How low can the lattice energy of rigid-ion BaSiF₆ be, over all crystal structures?

Ions are modelled as classical hard spheres with central point charges: Ba²⁺ of radius 1.4 Å, Si⁴⁺ of radius 0.35 Å and F⁻ of radius 1.35 Å. Two ions that don't overlap have the energy Z_i Z_j/r, with r in Å, so the unit is e²/(4πε₀ Å), about 14.4 eV. The radii only define a model, which needn't reproduce a real compound. Bound E₀, the infimum of the Ewald energy per formula unit over all periodic arrangements with the composition BaSiF₆, at any density and with any cell.

Bounds are rounded outwards (lower ones down, upper ones up), and the separate crystals' energies up. Gaps come from the printed bounds, as does the final percentage saved, which is rounded up.

Onsager spreads each charge over its ion's surface. By Newton's theorem no pair energy changes, and the total with the self-energies Z²/(2R) is a nonnegative field energy. So E₀ ≥ −(4/1.4 + 16/0.35 + 6/1.35)/2 ≈ −(2.8571 + 45.7143 + 4.4444)/2 ≥ −26.6. Shells of like sign may overlap, since that only lowers their repulsion. So the cations' shells can grow by δ if the anions' shrink by δ. The best δ solves 4/(1.4 + δ)² + 16/(0.35 + δ)² = 6/(1.35 − δ)², and δ = 0.72 gives E₀ ≥ −(4/2.12 + 16/1.07 + 6/0.63)/2 ≈ −(1.8868 + 14.9533 + 9.5238)/2 ≥ −13.19.

The contact distances are Ba–Ba 2.8, Ba–Si 1.75, Ba–F 2.75, Si–Si 0.7, Si–F 1.7, F–F 2.7, and the radius ratios are 1.04 and 0.26. Each structure type (or its antitype) below has its free parameters tuned within a range and is shrunk until ions touch. Only the nearest shells are listed.
type | F around Ba | F around Si | touching, to 0.5% | volume (Å³) | E, at most
NaSbF₆ | 6 at 2.75, 24 at 5.04 | 6 at 1.91, 24 at 5.41 | Ba–F, F–F | 203 | −9.09
The first is Fm-3m with a = 9.322, Ba at (1/2, 1/2, 1/2), Si at (0, 0, 0), F at (0.205, 0, 0). Separate crystals, BaF₂ (fluorite type, −1.83) + SiF₄ (SiF₄ type, −7.50), give −9.33, which is lower.
The NaSbF₆ type lies 4.1 above the better smearing bound. No shells overlap in it, so all of that is field energy.

More generally, replace each pair energy by a smooth h_ij(r) that is no larger beyond contact. If the matrix of Fourier transforms ĥ_ij(k) is positive semidefinite, the sum of h over all pairs and self-pairs is a sum of squares over k, so E₀ ≥ −[h_BaBa(0) + h_SiSi(0) + 6h_FF(0)]/2. A semidefinite program takes h_ij as a Gaussian-smoothed pair energy plus a polynomial in r² times a Gaussian, and interval arithmetic verifies it. Its dual is the relaxed optimum, a set of neighbour shells (uncertified, and counted only above 0.02 neighbours) that no crystal need have. Gaps are relative to the best lattice energy found.
method | F touching Ba | F touching Si | h_BaBa(0), h_SiSi(0), h_FF(0) | lower bound | gap | seconds (per Gaussian width)
ionic radii | – | – | 2.857, 45.714, 0.741 | −26.6 | 185% | –
shifted radii | – | – | 1.887, 14.953, 1.587 | −13.19 | 41% | –
degree 3 | 4.14 | 8.21 | 1.598, 10.462, 1.583 | −10.78 | 16% | 0.3
degree 7 | 3.54 | 7.27 | 1.548, 10.345, 1.482 | −10.40 | 11% | 0.8
degree 15 | 3.49 | 7.18 | 1.541, 10.333, 1.476 | −10.37 | 11% | 1.4
degree 23 | 3.48 | 7.18 | 1.541, 10.336, 1.475 | −10.37 | 11% | 3.6
So −10.37 ≤ E₀ ≤ −9.33.

nearest shells | relaxed optimum | NaSbF₆ type
Ba around Ba | 0.86 at 6.73, 6.38 at 8.91 | 12 at 6.59, 6 at 9.32
Si around Ba | 2.18 at 4.57, 2.63 at 5.62 | 6 at 4.66, 8 at 8.07
F around Ba | 3.48 at 2.75, 11.6 at 4.87 | 6 at 2.75, 24 at 5.04
Si around Si | 4.72 at 3.56, 9.92 at 4.49 | 12 at 6.59, 6 at 9.32
F around Si | 7.18 at 1.70, 35.4 at 3.83 | 6 at 1.91, 24 at 5.41
F around F | 11.6 at 2.70, 17.2 at 4.24 | 4 at 2.70, 1 at 3.82
Without the hard cores between like charges, the bound falls to −11.88, and the optimum has F–F pairs at 1.70.

So forming BaSiF₆ from the separate crystals above can save at most 12% of their lattice energy.